Exact dimer ground states of a spin-(½, ½, 1, 1) chain with two dimers per cell

Each cell n ∈ ℤ has spins aₙ, bₙ, cₙ and dₙ of lengths ½, ½, 1 and 1 (ħ = 1), in that order. With Tₙ = aₙ + bₙ and Uₙ = cₙ + dₙ,

H = D + λV, D = Σₙ [0.5 Tₙ² + 0.5 Uₙ²], V = Σₙ [cₙ·Tₙ₊₁ + bₙ·Uₙ + 2 aₙ₊₁·Uₙ + cₙ₊₁·Uₙ].

Singlets on these dimers have energy 0. Bracket the range −λ₋ ≤ λ ≤ λ₊ in which no state is lower.

Bounds are rounded outwards (lower ones down, upper ones up), but values after ≈ are rounded to the nearest. Percentages come from the printed bounds.

If C is a spin, or a sum of spins, outside a dimer of total spin T, and has length at most ℓ, then −r T²/2 ≤ C·T ≤ ℓ T²/2, with r = 1 for ℓ = ½ and ℓ + 1 otherwise, the triplet being the worst case. H ≥ 0 as long as each dimer's term in D pays for its terms in λV.

For λ > 0, the terms of V, grouped by dimer, obey cₙ₋₁·Tₙ ≥ −2 Tₙ²/2 and (bₙ + aₙ₊₁ + cₙ₊₁)·Uₙ + aₙ₊₁·Uₙ ≥ −(3 + 1) Uₙ²/2, so λ₊ ≥ 1/4. H is also the sum of the translates of

0.5 T₂² + 0.375 U₁² + 0.125 U₂² + λ[c₁·T₂ + b₂·U₂ + 2 a₂·U₁ + c₂·U₁],

which on c₁…d₂ first turns negative at |λ| = 0.3337 for total spin 0, 0.3341 for 1, 0.4791 for 2 and 0.8011 for 3 (and no sooner for any other), so λ₊ ≥ 0.333.

Any state with ⟨λV⟩ < 0 wins once |λ| > ⟨D⟩/|⟨V⟩|. Trial states that gained little or nothing are left out. As a product state that repeats every two cells, couple d₁ + a₃ (spin 3/2) with c₂ to total spin ½, pointing up, so that ⟨d₁·c₂⟩ = −5/3, ⟨c₂·a₃⟩ = −5/6, ⟨dᶻ₁⟩ = 5/9, ⟨aᶻ₃⟩ = 5/18 and ⟨cᶻ₂⟩ = −1/3; likewise d₂ + a₄ with c₃, pointing down; point b₂ up and b₁ down. Per cell this has ⟨D⟩ = 151/54 and ⟨V⟩ = −394/81, so λ₊ ≤ 453/788 ≈ 0.5749. The best state of a finite run, with singlets elsewhere, gives λ₊ ≤ 0.5646 on c₁…b₂ (total spin 1), 0.4878 on c₁…d₂ (1), 0.4535 on c₁…b₃ (1) and 0.4399 on a₁…b₃ (1). Matrix-product states of bond dimension χ give λ₊ ≤ 1.4236/3.5287 ≤ 0.4035 (χ = 8), 1.2618/3.2083 ≤ 0.3933 (χ = 16) and 1.2628/3.2191 ≤ 0.3923 (χ = 32). Sharing each term among its copies in a cluster, equally or optimally, gives these lower bounds on λ₊:

best cluster tried of each length | equal shares | optimized | short of 0.3923 by | time
c₁…d₂ | 0.305 | 0.333 | 15% | 0.04 s
c₁…a₃ | 0.321 | 0.334 | 15% | 0.08 s
c₁…b₃ | 0.340 | 0.353 | 10% | 0.2 s
c₁…c₃ | 0.310 | 0.364 | 7.2% | 2 s
b₁…c₃ | 0.342 | 0.364 | 7.2% | 7 s

So 0.364 ≤ λ₊ ≤ 0.3923. The lower bound comes from the row c₁…c₃, and the upper from the state with χ = 32, by separate certificates that are not printed.

For λ < 0, the terms of −V, grouped by dimer, obey −cₙ₋₁·Tₙ ≥ −Tₙ²/2 and −(bₙ + aₙ₊₁ + cₙ₊₁)·Uₙ − aₙ₊₁·Uₙ ≥ −(2 + 1/2) Uₙ²/2, so λ₋ ≥ 2/5. H is also the sum of the translates of

0.5 T₂² + (5/12) U₁² + (1/12) U₂² + λ[c₁·T₂ + b₂·U₂ + 2 a₂·U₁ + c₂·U₁],

which on c₁…d₂ first turns negative at |λ| = 0.5398 for total spin 1, 0.5737 for 2, 0.6020 for 3 and 0.6300 for 4 (and no sooner for any other), so λ₋ ≥ 0.539.

As a product state that repeats every cell, point a₁, b₁, c₁, d₁ up. Per cell this has ⟨D⟩ = 4 and ⟨V⟩ = 6, so λ₋ ≤ 2/3. Finite runs give λ₋ ≤ 0.6662 on a₁…b₃ (total spin 1). Matrix-product states give λ₋ ≤ 2.2385/3.5972 ≤ 0.6223 (χ = 8), 0.9966/1.6623 ≤ 0.5996 (χ = 16) and 0.9031/1.5105 ≤ 0.5979 (χ = 32). Clusters give these lower bounds on λ₋:

best cluster tried of each length | equal shares | optimized | short of 0.5979 by | time
c₁…d₂ | 0.437 | 0.539 | 9.9% | 0.05 s
c₁…a₃ | 0.501 | 0.540 | 9.7% | 0.08 s
c₁…b₃ | 0.508 | 0.556 | 7.0% | 0.2 s
c₁…c₃ | 0.479 | 0.557 | 6.8% | 1 s
b₁…c₃ | 0.533 | 0.557 | 6.8% | 7 s

So 0.557 ≤ λ₋ ≤ 0.5979. The lower bound comes from the row c₁…c₃, and the upper from the state with χ = 32, by separate certificates that are not printed.